From DQG towards DQG+T1+T2, one inequality at a time: sulfur dichloride (SCl₂) with Cl1–S–Cl2 at 180°, (4e, 4o)

The model geometry is C2v, with these bond lengths in Å: each S–Cl 2.04. Angle: Cl1–S–Cl2 104°. From there the angle Cl1–S–Cl2 is set to 180°. H is the Coulomb Hamiltonian of 4 electrons in the 4 natural orbitals of a ¹A₁ CASSCF/def2-SVP solution, with 23 inner orbitals (10 a₁, 2 a₂, 4 b₁, 7 b₂) kept full. This finite model is defined by its integrals in double precision, and its lower bounds say nothing about the continuum.

Orbitals (C2v labels; main atomic weights):
1 (b₂): σ(S–Cl); Cl 3p 81%, S 3p 18%
2 (a₁): σ*(S–Cl); Cl 3p 53%, S 3p 25%
3 (a₁): π*(S–Cl); S 3p 60%, Cl 3p 38%
4 (b₂): σ*(S–Cl); S 3p 53%, Cl 3p 36%

The determinant Φ with occupations |2200⟩ lies at −1315.9259 hartree. E is H's lowest singlet eigenvalue, in millihartree (mEh) from there, and −E will be called the correlation energy. Starting from the DQG lower bound, how much does each short violated inequality of type T1 or T2 buy?

Energy bounds are rounded outwards (lower ones down, upper ones up). The gaps and percentages that follow come from the printed numbers.

⟨H⟩ is linear in the one- and two-electron density matrices (the moments), so its minimum under conditions that every state obeys is a lower bound, here certified in interval arithmetic. The minimizing moments are called the optimum. With annihilators a, occupations n = a†a and their total N, ⟨B†B⟩ ≥ 0 for any linear combination B of monomials aa (D), a†a† (Q) or a†a (G). For aaa (T1) or a†aa (T2), the three-electron terms cancel in ⟨B†B + BB†⟩ ≥ 0. The moments are spin-invariant, and obey the sum rules ⟨X(N − 4)⟩ = ⟨XS_z⟩ = 0 for X = 1 or a†a.

Full CI (12 ¹A₁ functions) gives a state Ψ with the leading weights |2200⟩ 0.883, |2020⟩ 0.078, |1111⟩ 0.027, |0220⟩ 0.0054, |2002⟩ 0.0037, |0202⟩ 0.0023 and occupations 1.956, 1.808, 0.195, 0.041. Ψ proves E ≤ −49.1001 and is numerically exact, so a lower bound's gap to that is its own slack. DQG gives E ≥ −50.063, a gap of 2.0% of the correlation energy, and DQG+T1+T2 gives E ≥ −49.1013 (0.0024%, in 0.05 s). Each step below finds a few monomials that expose a violation in the last optimum, imposes the condition on all their combinations (a small block of its matrix), and minimizes again. Progress is given as a share of the way from DQG to DQG+T1+T2. Moments are uncertified, and those of the DQG optimum include the occupations 1.955, 1.804, 0.198, 0.043.

Step 1. The optimum violates T1 on orbitals 1 [σ(S–Cl)] and 2, 4 [σ*(S–Cl)]. Take B₁ = a₄↑a₂↑a₁↓ and B₂ = a₄↓a₂↑a₁↑ (braces are anticommutators).
rounded mean of | Ψ | DQG
{B₁†, B₁} = n₁↓n₂↑n₄↑ + (1−n₁↓)(1−n₂↑)(1−n₄↑) = 1 − n₁↓ − n₂↑ − n₄↑ + n₁↓n₂↑ + n₁↓n₄↑ + n₂↑n₄↑ | 0.0080 | 0.0049
{B₂†, B₂} = n₁↑n₂↑n₄↓ + (1−n₁↑)(1−n₂↑)(1−n₄↓) | 0.0016 | 0.0009
{B₁†, B₂} = [n₂↑ + (1−n₂↑)]a†₁↓a†₄↑a₄↓a₁↑ = a†₁↓a†₄↑a₄↓a₁↑ | 0.0036 | 0.0051
For B = B₁ − B₂, the last column gives ⟨B†B + BB†⟩ = 0.0049 + 0.0009 − 2×0.0051 = −0.0044, against 0.0024 in Ψ. Then E ≥ −49.684, up by 0.379, and 39% of the way.

Step 2. The optimum violates T1 on orbitals 1 [σ(S–Cl)], 2 [σ*(S–Cl)], 3 [π*(S–Cl)] and 4 [σ*(S–Cl)]. Take B₁ = a₂↓a₂↑a₁↑, B₂ = a₃↓a₃↑a₁↑ and B₃ = a₄↓a₄↑a₁↑.
rounded mean of | Ψ | after step 1
{B₁†, B₁} = n₁↑n₂↑n₂↓ + (1−n₁↑)(1−n₂↑)(1−n₂↓) = 1 − n₁↑ − n₂↑ − n₂↓ + n₁↑n₂↑ + n₁↑n₂↓ + n₂↑n₂↓ | 0.8842 | 0.8845
{B₂†, B₂} = n₁↑n₃↑n₃↓ + (1−n₁↑)(1−n₃↑)(1−n₃↓) | 0.0801 | 0.0847
{B₃†, B₃} = n₁↑n₄↑n₄↓ + (1−n₁↑)(1−n₄↑)(1−n₄↓) | 0.0091 | 0.0073
{B₁†, B₂} = [n₁↑ + (1−n₁↑)]a†₂↑a†₂↓a₃↓a₃↑ = a†₂↑a†₂↓a₃↓a₃↑ | −0.2637 | −0.2713
{B₁†, B₃} = [n₁↑ + (1−n₁↑)]a†₂↑a†₂↓a₄↓a₄↑ = a†₂↑a†₂↓a₄↓a₄↑ | −0.0595 | −0.0599
{B₂†, B₃} = [n₁↑ + (1−n₁↑)]a†₃↑a†₃↓a₄↓a₄↑ = a†₃↑a†₃↓a₄↓a₄↑ | 0.0205 | 0.0221
For B = B₁ + 4B₂ − 3B₃, the last column gives ⟨B†B + BB†⟩ = 0.8845 + 16×0.0847 + 9×0.0073 − 8×0.2713 + 6×0.0599 − 24×0.0221 = −0.0360, against 0.0031 in Ψ. Then E ≥ −49.646, up by 0.038, and 43% of the way.

Step 3. The optimum violates T1 on orbitals 2 [σ*(S–Cl)], 3 [π*(S–Cl)] and 4 [σ*(S–Cl)]. Take B₁ = a₄↑a₃↓a₂↑ and B₂ = a₄↑a₃↑a₂↓.
rounded mean of | Ψ | after step 2
{B₁†, B₁} = n₂↑n₃↓n₄↑ + (1−n₂↑)(1−n₃↓)(1−n₄↑) = 1 − n₂↑ − n₃↓ − n₄↑ + n₂↑n₃↓ + n₂↑n₄↑ + n₃↓n₄↑ | 0.0080 | 0.0055
{B₂†, B₂} = n₂↓n₃↑n₄↑ + (1−n₂↓)(1−n₃↑)(1−n₄↑) | 0.0016 | 0.0008
{B₁†, B₂} = [n₄↑ + (1−n₄↑)]a†₂↑a†₃↓a₃↑a₂↓ = a†₂↑a†₃↓a₃↑a₂↓ | 0.0036 | 0.0046
For B = B₁ − B₂, the last column gives ⟨B†B + BB†⟩ = 0.0055 + 0.0008 − 2×0.0046 = −0.0029, against 0.0024 in Ψ. Then E ≥ −49.470, up by 0.176, and 62% of the way.

Step 4. The optimum violates T1 on orbitals 1 [σ(S–Cl)], 2 [σ*(S–Cl)], 3 [π*(S–Cl)] and 4 [σ*(S–Cl)]. Take B₁ = a₄↑a₂↓a₁↑ and B₂ = a₃↑a₂↓a₂↑.
rounded mean of | Ψ | after step 3
{B₁†, B₁} = n₁↑n₂↓n₄↑ + (1−n₁↑)(1−n₂↓)(1−n₄↑) = 1 − n₁↑ − n₂↓ − n₄↑ + n₁↑n₂↓ + n₁↑n₄↑ + n₂↓n₄↑ | 0.0169 | 0.0161
{B₂†, B₂} = n₂↑n₂↓n₃↑ + (1−n₂↑)(1−n₂↓)(1−n₃↑) | 0.0091 | 0.0074
{B₁†, B₂} = [n₂↓ + (1−n₂↓)]a†₁↑a†₄↑a₃↑a₂↑ = a†₁↑a†₄↑a₃↑a₂↑ | 0.0123 | 0.0117
In the last column the cross term's size exceeds the Cauchy–Schwarz limit √(0.0161×0.0074) = 0.0109. For B = 2B₁ − 3B₂, ⟨B†B + BB†⟩ = 4×0.0161 + 9×0.0074 − 12×0.0117 = −0.0094, against 0.0019 in Ψ. Then E ≥ −49.393, up by 0.077, and 70% of the way.

Step 5. The optimum violates T1 on orbitals 1 [σ(S–Cl)], 2 [σ*(S–Cl)], 3 [π*(S–Cl)] and 4 [σ*(S–Cl)]. Take B₁ = a₂↑a₁↓a₁↑, B₂ = a₄↓a₄↑a₂↑ and B₃ = a₃↓a₃↑a₂↑.
rounded mean of | Ψ | after step 4
{B₁†, B₁} = n₁↑n₁↓n₂↑ + (1−n₁↑)(1−n₁↓)(1−n₂↑) = 1 − n₁↑ − n₁↓ − n₂↑ + n₁↑n₁↓ + n₁↑n₂↑ + n₁↓n₂↑ | 0.8842 | 0.8857
{B₂†, B₂} = n₂↑n₄↑n₄↓ + (1−n₂↑)(1−n₄↑)(1−n₄↓) | 0.0801 | 0.0813
{B₃†, B₃} = n₂↑n₃↑n₃↓ + (1−n₂↑)(1−n₃↑)(1−n₃↓) | 0.0091 | 0.0087
{B₁†, B₂} = [n₂↑ + (1−n₂↑)]a†₁↑a†₁↓a₄↓a₄↑ = a†₁↑a†₁↓a₄↓a₄↑ | −0.0536 | −0.0604
{B₁†, B₃} = [n₂↑ + (1−n₂↑)]a†₁↑a†₁↓a₃↓a₃↑ = a†₁↑a†₁↓a₃↓a₃↑ | −0.0712 | −0.0745
{B₂†, B₃} = [n₂↑ + (1−n₂↑)]a†₄↑a†₄↓a₃↓a₃↑ = a†₄↑a†₄↓a₃↓a₃↑ | 0.0205 | 0.0204
For B = B₁ − 2B₂ + 12B₃, the last column gives ⟨B†B + BB†⟩ = 0.8857 + 4×0.0813 + 144×0.0087 + 4×0.0604 − 24×0.0745 − 48×0.0204 = −0.0619, against 0.0366 in Ψ. Then E ≥ −49.337, up by 0.056, and 75% of the way.

Step 6. The optimum violates T1 on orbitals 1 [σ(S–Cl)], 2 [σ*(S–Cl)] and 3 [π*(S–Cl)]. Take B₁ = a₃↑a₂↓a₁↑ and B₂ = a₃↓a₂↑a₁↑.
rounded mean of | Ψ | after step 5
{B₁†, B₁} = n₁↑n₂↓n₃↑ + (1−n₁↑)(1−n₂↓)(1−n₃↑) = 1 − n₁↑ − n₂↓ − n₃↑ + n₁↑n₂↓ + n₁↑n₃↑ + n₂↓n₃↑ | 0.00803 | 0.00716
{B₂†, B₂} = n₁↑n₂↑n₃↓ + (1−n₁↑)(1−n₂↑)(1−n₃↓) | 0.00163 | 0.00147
{B₁†, B₂} = [n₁↑ + (1−n₁↑)]a†₂↓a†₃↑a₃↓a₂↑ = a†₂↓a†₃↑a₃↓a₂↑ | 0.00361 | 0.00362
In the last column the cross term's size exceeds the Cauchy–Schwarz limit √(0.00716×0.00147) = 0.00324. For B = B₁ − 2B₂, ⟨B†B + BB†⟩ = 0.00716 + 4×0.00147 − 4×0.00362 = −0.00144, against 0.00011 in Ψ. Then E ≥ −49.329, up by 0.008, and 76% of the way.

Step 7. The optimum violates T1 on orbitals 1 [σ(S–Cl)], 2 [σ*(S–Cl)], 3 [π*(S–Cl)] and 4 [σ*(S–Cl)]. Take B₁ = a₄↓a₃↑a₂↑, B₂ = a₄↓a₄↑a₁↑, B₃ = a₃↑a₂↓a₁↑ and B₄ = a₃↓a₂↑a₁↑.
rounded mean of | Ψ | after step 6
{B₁†, B₁} = n₂↑n₃↑n₄↓ + (1−n₂↑)(1−n₃↑)(1−n₄↓) = 1 − n₂↑ − n₃↑ − n₄↓ + n₂↑n₃↑ + n₂↑n₄↓ + n₃↑n₄↓ | 0.01686 | 0.01605
{B₂†, B₂} = n₁↑n₄↑n₄↓ + (1−n₁↑)(1−n₄↑)(1−n₄↓) | 0.00912 | 0.00963
{B₃†, B₃} = n₁↑n₂↓n₃↑ + (1−n₁↑)(1−n₂↓)(1−n₃↑) | 0.00803 | 0.00733
{B₄†, B₄} = n₁↑n₂↑n₃↓ + (1−n₁↑)(1−n₂↑)(1−n₃↓) | 0.00163 | 0.00173
{B₁†, B₂} = [n₄↓ + (1−n₄↓)]a†₂↑a†₃↑a₄↑a₁↑ = a†₂↑a†₃↑a₄↑a₁↑ | 0.01235 | 0.01239
{B₁†, B₃} = −[n₃↑ + (1−n₃↑)]a†₂↑a†₄↓a₂↓a₁↑ = −a†₂↑a†₄↓a₂↓a₁↑ | 0.00016 | 0.00100
{B₁†, B₄} = −[n₂↑ + (1−n₂↑)]a†₃↑a†₄↓a₃↓a₁↑ = −a†₃↑a†₄↓a₃↓a₁↑ | −0.00016 | −0.00098
{B₂†, B₃} = [n₁↑ + (1−n₁↑)]a†₄↑a†₄↓a₃↑a₂↓ = a†₄↑a†₄↓a₃↑a₂↓ | 0.00013 | 0.00013
{B₂†, B₄} = [n₁↑ + (1−n₁↑)]a†₄↑a†₄↓a₃↓a₂↑ = a†₄↑a†₄↓a₃↓a₂↑ | −0.00013 | −0.00013
{B₃†, B₄} = [n₁↑ + (1−n₁↑)]a†₂↓a†₃↑a₃↓a₂↑ = a†₂↓a†₃↑a₃↓a₂↑ | 0.00361 | 0.00356
For B = 2B₁ − 2B₂ − 2B₃ + 3B₄, the last column gives ⟨B†B + BB†⟩ = 4×0.01605 + 4×0.00963 + 4×0.00733 + 9×0.00173 − 8×0.01239 − 8×0.00100 − 12×0.00098 + 8×0.00013 + 12×0.00013 − 12×0.00356 = −0.01139, against 0.00799 in Ψ. Then E ≥ −49.305, up by 0.024, and 79% of the way.

Step 8. The optimum violates T1 on orbitals 1 [σ(S–Cl)], 2 [σ*(S–Cl)], 3 [π*(S–Cl)] and 4 [σ*(S–Cl)]. Take B₁ = a₄↑a₂↓a₂↑, B₂ = a₄↑a₁↓a₁↑, B₃ = a₄↑a₃↓a₂↑ and B₄ = a₄↑a₃↑a₂↓.
rounded mean of | Ψ | after step 7
{B₁†, B₁} = n₂↑n₂↓n₄↑ + (1−n₂↑)(1−n₂↓)(1−n₄↑) = 1 − n₂↑ − n₂↓ − n₄↑ + n₂↑n₂↓ + n₂↑n₄↑ + n₂↓n₄↑ | 0.08011 | 0.08024
{B₂†, B₂} = n₁↑n₁↓n₄↑ + (1−n₁↑)(1−n₁↓)(1−n₄↑) | 0.00912 | 0.00943
{B₃†, B₃} = n₂↑n₃↓n₄↑ + (1−n₂↑)(1−n₃↓)(1−n₄↑) | 0.00803 | 0.00719
{B₄†, B₄} = n₂↓n₃↑n₄↑ + (1−n₂↓)(1−n₃↑)(1−n₄↑) | 0.00163 | 0.00170
{B₁†, B₂} = [n₄↑ + (1−n₄↑)]a†₂↑a†₂↓a₁↓a₁↑ = a†₂↑a†₂↓a₁↓a₁↑ | 0.02344 | 0.02382
{B₁†, B₃} = [n₂↑n₄↑ − (1−n₂↑)(1−n₄↑)]a†₂↓a₃↓ = −(1 − n₂↑ − n₄↑)a†₂↓a₃↓ | −0.00004 | −0.00324
{B₁†, B₄} = −[n₂↓n₄↑ − (1−n₂↓)(1−n₄↑)]a†₂↑a₃↑ = (1 − n₂↓ − n₄↑)a†₂↑a₃↑ | −0.00008 | 0.00278
{B₂†, B₃} = [n₄↑ + (1−n₄↑)]a†₁↑a†₁↓a₃↓a₂↑ = a†₁↑a†₁↓a₃↓a₂↑ | 0.00010 | 0.00031
{B₂†, B₄} = [n₄↑ + (1−n₄↑)]a†₁↑a†₁↓a₃↑a₂↓ = a†₁↑a†₁↓a₃↑a₂↓ | −0.00010 | −0.00031
{B₃†, B₄} = [n₄↑ + (1−n₄↑)]a†₂↑a†₃↓a₃↑a₂↓ = a†₂↑a†₃↓a₃↑a₂↓ | 0.00361 | 0.00350
For B = B₁ − 2B₂ + 2B₃ − 3B₄, the last column gives ⟨B†B + BB†⟩ = 0.08024 + 4×0.00943 + 4×0.00719 + 9×0.00170 − 4×0.02382 − 4×0.00324 − 6×0.00278 − 8×0.00031 − 12×0.00031 − 12×0.00350 = −0.01110, against 0.02462 in Ψ. Then E ≥ −49.253, up by 0.052, and 84% of the way.

Some later steps, taken in the same way:
step | type | the block's lowest eigenvalue | E ≥ | of the way | gap over −E
10 | T1 | −0.00062 | −49.225 | 87% | 0.25%
15 | T1 | −0.000074 | −49.169 | 93% | 0.14%
20 | T1 | −0.000019 | −49.161 | 94% | 0.12%
27 | T1 | −0.000002 | −49.159 | 94% | 0.12%

At step 10, withdrawing the block of step 1, 2, 3, 4, 5, 6, 7 or 8 would cost 0.109, 0.142, under 0.001, under 0.001, 0.035, under 0.001, 0.041 or 0.042 mEh. After step 27 the search finds nothing more to add. After step 27, the whole matrices still have an eigenvalue of −0.00024 in T1 and −0.00028 in T2.